Three proposed lower bounds for Ag²³⁺

In atomic units and in the continuum, 24 electrons around a fixed charge 47 have H = Σ (pᵢ²/2 − 47/rᵢ) + Σ 1/rᵢⱼ, with 276 pairs. E is the lowest energy.
Test these claims.
(a) Bazley's projection gives a pair a repulsion of at least 752/35, from ⟨r₁₂⟩ = 35/752. With 276 pairs added to the bare shells, E ≥ −(2209/2)·(2 + 8/4 + 14/9) + 276·752/35.
(b) The shells hold 2, 8, 14. Each electron is screened by those in lower shells and by half of the others in its own, so E ≥ −2·46.5²/2 − 8·41.5²/8 − 14·30.5²/18.
(c) The repulsion is at least the Hartree energy, and so at least its tangent at a cloud with potential 24(1/r − 10/(e^(10r) − 1)), whose self-energy is below 24²·10/7. The screened levels sum to at least −4277.4, so E ≥ −4277.4 − 24²·10/7.

Final and intermediate bounds are rounded outwards (lower ones down, upper ones up) unless marked otherwise, with their coefficients rounded in the safe direction. The gap comes from the printed bounds.

1. A trial state. For this bound, take the filling 1s² 2p⁶ 2s² 3d¹⁰ 3s² 3p², which needn't be the atom's own. Average over determinants and drop exchange. By Newton's theorem each pair repels by at most ⟨1/r⟩ of its later member, so each subshell sees a point charge Z* and can be hydrogenic. Within a nodeless one there is a further factor 1 − C(4n, 2n)/16ⁿ, at most 5/8 for 1s, 0.73 for 2p and 0.78 for 3d. Some combination of hydrogenic 2p and 3p is orthogonal to the 2p already chosen, and serves as 3p with energy at most −Z*²/18; likewise for 2s and 3s.
1s²: Z* = 47 − 5/16 = 46.6875, energy −2·46.6875²/2 ≤ −2179
2p⁶: Z* = 47 − 2 − 2.5·0.73 = 43.175, energy −6·43.175²/8 ≤ −1398
2s²: Z* = 47 − 8 − 0.5 = 38.5, energy −2·38.5²/8 ≤ −370
3d¹⁰: Z* = 47 − 10 − 4.5·0.78 = 33.49, energy −10·33.49²/18 ≤ −623
3s²: Z* = 47 − 20 − 0.5 = 26.5, energy −2·26.5²/18 ≤ −78
3p²: Z* = 47 − 22 − 0.5 = 24.5, energy −2·24.5²/18 ≤ −66
The sum gives E ≤ −4714.

2. A bound that holds. The bare shells give −(2209/2)·(2 + 8/4 + 14/9) ≥ −6137. Let v = δ/(e^(δr) − 1). Lowering the centrifugal 1/r² to v² + δv makes −47v solvable (Eckart), with levels −(47/n − nδ/2)²/2 for all ℓ < n. Once n²δ ≥ 94 a level counts as 0, which is higher. Their filled sum is at least
S = −(47 − δ/2)² − 4(47/2 − δ)² − 7(47/3 − 3δ/2)² = −55225/9 + 564δ − 20δ².
A cloud with potential Q(1/r − v) turns p²/2 − 47/r into Q/47 of the screened operator plus 1 − Q/47 of the bare one, and each is filled separately. The kernel (1 − e^(−μr))/r < 1/r is positive definite, and completing its square about a potential u(r)/r with u(0) = 0 gives Σ 1/rᵢⱼ ≥ Σ u(rᵢ)/rᵢ − ½∫(u′² + u″²/μ²)dr − 12μ. For u = Q(1 − rv) the integral term is Q²(δ + δ³/(5μ²))(15 − π²)/36, and (15 − π²)/36 < 1/7. The rows show the best Q from a scan of integers, and one other.
Q = 24, μ = 1.4δ: E ≥ (24/47)S − (23/47)·6137 − (576/7 + 576/(35·1.4²) + 24·1.4/2)δ ≥ −6137 + 180.5δ − 10.22δ², at least −5341 for δ = 8.8.
Q = 27, μ = 1.5δ: E ≥ (27/47)S − (20/47)·6137 − (729/7 + 729/(35·1.5²) + 24·1.5/2)δ ≥ −6137 + 192.6δ − 11.49δ², at least −5330 for δ = 8.4.

3. The claims.
(a) comes to −207 (rounded down), and is false: the trial state lies at least 4507 below it. The projection only counts pairs with both electrons in 1s, and at most one of the 276 is there.
(b) comes to −4609 (rounded down), and is false: the trial state lies at least 105 below it. Newton's theorem makes that the most screening, not the least, so the number is an upper bound.
(c) comes to about −5100, which the bounds here don't decide. The argument fails. The Hartree energy counts 24²/2 pairs where there are 276, and knows nothing of exchange or correlation. Step 2 pays for that through μ.

Result: −5330 ≤ E ≤ −4714. The gap is 13.1% of the trial state's total binding, 4714.